⁹Li in the p3/2–p1/2 shell model with a Gaussian force

⁹Li is modelled as one proton and four neutrons outside an inert ⁴He core, in the finite basis of the orbits 0p3/2 and 0p1/2 at ε = 0 and 3 MeV. They interact only through the force v exp(−r₁₂²/(0.8 b)²), for oscillator orbitals of length b, with v = −48, −32, 16 and 80 MeV in triplet-even, singlet-even, triplet-odd and singlet-odd states. Bound the ground-state energy E, the lowest of 21 levels.

Bounds are rounded outwards (lower ones down, upper ones up). Gaps come from the printed numbers.

Diagonal elements of the interaction V, in MeV:
p3/2–p3/2, J = 0…3: −2.29, −0.98, −0.37, −3.03
p3/2–p1/2, J = 1, 2: −3.31, −3.03 (T = 0) and 0.46, −1.19 (T = 1)
p1/2–p1/2, J = 0, 1: −0.91, −1.94
Between J = 0 pairs in p3/2, p1/2, V ≈ [−2.29, −1.95; −1.95, −0.91].

Average over all determinants of protons (p3/2)¹, neutrons (p3/2)⁴. Pair counts times means of the unrounded V, isospin 0 then 1, are 2.5·(−2.416) + 7.5·(−0.686) for p3/2–p3/2. With Σε = 0, this centroid gives E ≤ −11.18.

H is the sum over 10 pairs of V + (ε₁ + ε₂)/4, whose lowest eigenvalues, with their (J, T), are at least −5.021 (1, 0), −3.272 (0, 1), −3.034 (3, 0) and −2.284 (2, 0). So E ≥ 10·(−5.021) ≥ −50.21. By Sasaki's bound one pair state holds at most (5 − 1)/2 = 2 pairs, so filling the multiplets gives E ≥ 6·(−5.021) + 4·(−3.272) ≥ −43.22.

Minimizing ⟨H⟩ over two-body density matrices that obey necessary conditions gives a lower bound. Coupled to good angular momentum, the matrix has 15 entries, with ⟨T²⟩ ≥ 15/4. D, Q and G require ⟨O†O⟩ ≥ 0 for O = aa, a†a† and a†a, and T1 and T2 require ⟨O†O + OO†⟩ ≥ 0 for a†a†a† and a†a†a, in blocks labelled by the rank and isospin of O. Where a row's optimum clearly violates a block not yet imposed, one is named. The last row gives up isospin averaging, to fix exactly Z = 1 valence proton.
conditions | blocks, largest size | E ≥ | gap | violated eigenvalue | time
D | 6, 3 | −37.09 | 1116% | G(1, 0): −1.3 | 20 ms
DQ | 12, 3 | −37.09 | 1116% | G(1, 0): −1.3 | 30 ms
DG | 14, 4 | −18.02 | 221% | Q(1, 0): −0.011 | 40 ms
DQG | 20, 4 | −18.01 | 221% | T2(5/2, 1/2): −0.15 | 40 ms
+T1 | 27, 5 | −16.14 | 133% | T2(3/2, 1/2): −0.035 | 60 ms
+T2 | 36, 17 | −16.03 | 128% | – | 0.1 s
+sharp Z | 40, 33 | −13.55 | 11% | – | 0.3 s
From above, Hartree–Fock (0.1 s) gives −11.95 and diagonalization (21 states, 10 ms) gives −13.31. So −13.55 ≤ E ≤ −13.31 MeV, with the lower bound from the +sharp Z row, whose own certificate isn't printed. Gaps to that upper bound are shares of 2.13 MeV, the trial state's gain below the centroid.

In the trial state, the DQG certificate's squares make up its gap of 4.70 MeV (D 50%, G 45%, Q 5%). Of its 8 G blocks, these matter most. Listed, from unrounded values, are the lowest eigenvalue at the DQ optimum, the MeV lost if the block is dropped, its squares' value in the trial state, and the main transitions in its leading square.
block | eigenvalue | loss | value | transitions
(1, 0) | −1.32 | 7.2 | 1.98 | 52% p1/2→p3/2, 36% p3/2→p3/2, 9% p3/2→p1/2
(2, 0) | −0.56 | 0.012 | 0.10 | 81% p3/2→p3/2, 19% p1/2→p3/2

The orbits' occupations (uncertified), and the number of pairs in the fullest J = 0 isotriplet, with I the total spin:
optimum | p3/2 | p1/2 | pairs | ⟨I²⟩
DQ | 3.86 | 1.14 | 7.50 | −41.0
DQG | 4.33 | 0.67 | 1.36 | 0.01
+T1 | 4.33 | 0.67 | 1.58 | 0.0
+T2 | 4.27 | 0.73 | 1.49 | 0.2
Hartree–Fock | 4.55 | 0.45 | 1.07 | 6.0
diagonalization | 4.54 | 0.46 | 1.27 | 3.8
The +T2 optimum is still no state, as an odd number of nucleons has ⟨I²⟩ ≥ 3/4.

With ⟨H⟩ ≤ −13.31 added, the last rung proves that the lowest state has, on average, 4.12 to 4.73 nucleons in p3/2 and 0.27 to 0.88 in p1/2. So p3/2 holds at least 0.27 fewer than the 5 of simple filling.